Building the Kantorovich potential of three electrons on 12 sites of a simple cubic lattice

A finite lattice model has three electrons, at most one per site. The sites are A (0,0,0), B (0,0,1), C (1,0,1), D (0,1,1), E (1,1,1), F (0,0,2), G (1,0,2), H (2,0,2), J (1,1,2), K (0,0,3), L (1,0,3), M (0,0,4). The screened pair energy 120 exp(−r/3)/r is rounded to w = 86, 53, 39, 31, 25, 22, 17, 15, 13, 12, 8 at squared distances r² = 1, 2, 3, 4, 5, 6, 8, 9, 10, 11, 16. The mean occupations are ρ = A 0.2, B 0.25, C 0.95, D 0.2, E 0.25, F 0.2, G 0.25, H 0.2, J 0.15, K 0.1, L 0.15, M 0.1. A plan is a mixture of configurations (lists of occupied sites) with these means, and V is the least mean repulsion of any plan. No quantum state with these occupations has less.

The pair energies are
   B  C  D  E  F  G  H  J  K  L  M
A 86 53 53 39 31 25 17 22 15 13  8
B    86 86 53 86 53 25 39 31 25 15
C       53 86 53 86 53 53 25 31 13
D          86 53 39 22 53 25 22 13
E             39 53 39 86 22 25 12
F                86 31 53 86 53 31
G                   86 86 53 86 25
H                      53 25 53 17
J                         39 53 22
K                            86 86
L                               53

Given any potential u on the sites, call a configuration's repulsion minus its sum of u its net energy. If c is the lowest of the 220 net energies, averaging gives V ≥ c + Σ u_i ρ_i. Start from the Hartree potential Σ_{j≠i} w_ij ρ_j, rounded: u = A 116, B 179, C 123, D 144, E 169, F 154, G 189, H 122, J 153, K 108, L 114, M 59. The lowest is BEG, with c = 159 − 179 − 169 − 189 = −378, so V ≥ −378 + 415.05 = 37.05.

If every lowest configuration has at most k electrons in a set S, but ρ(S) > k, raising u on S by δ gains δ(ρ(S) − k), until a fuller configuration ties. Each step scans many sets for an S with a large gain. It lists the configurations that are lowest, then one that ties with them soonest and its present net energy.
1. S = C has ρ = 0.95 but gets none from BEG. CDG has 1 there, at 178 − 123 − 144 − 189 = −278, so δ = 100. Now u = (116, 179, 223, 144, 169, 154, 189, 122, 153, 108, 114, 59), c = −378, V ≥ 132.05.
2. S = AHM has ρ = 0.5 but gets none from BEG, CDG. ACG has 1 there, at 164 − 116 − 223 − 189 = −364, so δ = 14. Now u = (130, 179, 223, 144, 169, 154, 189, 136, 153, 108, 114, 73), c = −378, V ≥ 139.05.
3. S = CEM has ρ = 1.3 but gets 1 from ACG, ACJ, BEG, CDG. CEF has 2 there, at 178 − 223 − 169 − 154 = −368, so δ = 10. Now u = (130, 179, 233, 144, 179, 154, 189, 136, 153, 108, 114, 83), c = −388, V ≥ 142.05.
4. S = HLM has ρ = 0.45 but gets none from ACG, ACJ, BEG, CDG, CEF. CFH has 1 there, at 137 − 233 − 154 − 136 = −386, so δ = 2. Now u = (130, 179, 233, 144, 179, 154, 189, 138, 153, 108, 116, 85), c = −388, V ≥ 142.95.
5. S = BCKLM has ρ = 1.55 but gets 1 from ACG, ACJ, BEG, CDG, CEF, CFH. BCJ has 2 there, at 178 − 179 − 233 − 153 = −387, so δ = 1. Now u = (130, 180, 234, 144, 179, 154, 189, 138, 153, 109, 117, 86), c = −389, V ≥ 143.5.
6. S = ABDFKM has ρ = 1.05 but gets 1 from ACG, ACJ, BCJ, BCL, BEG, CDG, CDL, CEF, CEK, CFH. BCM has 2 there, at 114 − 180 − 234 − 86 = −386, so δ = 3. Now u = (133, 183, 234, 147, 179, 157, 189, 138, 153, 112, 117, 89), c = −392, V ≥ 143.65.
7. S = ABCDEH has ρ = 2.05 but gets 2 from ACG, ACJ, BCJ, BCL, BCM, BEG, CDG, CDL, CEF, CEK, CFH. BCH has 3 there, at 164 − 183 − 234 − 138 = −391, so δ = 1. Now u = (134, 184, 235, 148, 180, 157, 189, 139, 153, 112, 117, 89), c = −394, V ≥ 143.7.
8. S = CEGHJLM has ρ = 2.05 but gets 2 from ACG, ACJ, BCH, BCJ, BCL, BCM, BEG, CDG, CDH, CDL, CEF, CEK, CFH. CEM has 3 there, at 111 − 235 − 180 − 89 = −393, so δ = 1. Now u = (134, 184, 236, 148, 181, 157, 190, 140, 154, 112, 118, 90), c = −396, V ≥ 143.75.

The lowest configurations can now be mixed into ρ, and such a plan attains the bound:
probability | configuration | repulsion | sum of u
0.2 | ACG | 53 + 25 + 86 = 164 | 560
0.15 | BCJ | 86 + 39 + 53 = 178 | 574
0.15 | CDL | 53 + 31 + 22 = 106 | 502
0.15 | CFH | 53 + 53 + 31 = 137 | 533
0.1 | CEK | 86 + 25 + 22 = 133 | 529
0.05 | BCM | 86 + 15 + 13 = 114 | 510
0.05 | BEG | 53 + 53 + 53 = 159 | 555
0.05 | CDH | 53 + 53 + 22 = 128 | 524
0.05 | CEF | 86 + 53 + 39 = 178 | 574
0.05 | CEM | 86 + 13 + 12 = 111 | 507
Hence V = 0.2·164 + 0.15·178 + 0.15·106 + 0.15·137 + 0.1·133 + 0.05·114 + 0.05·159 + 0.05·128 + 0.05·178 + 0.05·111 = 143.75, which is 63.78 below the mean field, Σ_{i<j} w_ij ρ_i ρ_j ≈ 207.53. Relative to that 63.78, the gap was 167% initially, 7.4% after step 2, 1.3% after step 4, 0.16% after step 6 and 0.078% after step 7.

An error in the potential leaves the bound valid, at this price:
change | a lowest configuration | change in c | change in Σ u_i ρ_i | loss
u_C + 5 | ACG | −5 | 4.75 | 0.25
u_C − 5 | BEG | 0 | −4.75 | 4.75
u_G + 5 | ACG | −5 | 1.25 | 3.75
u_G − 5 | ACJ | 0 | −1.25 | 1.25
u_F + 5 | CEF | −5 | 1 | 4
u_F − 5 | ACG | 0 | −1 | 1
u_L + 5 | BCL | −5 | 0.75 | 4.25
u_L − 5 | ACG | 0 | −0.75 | 0.75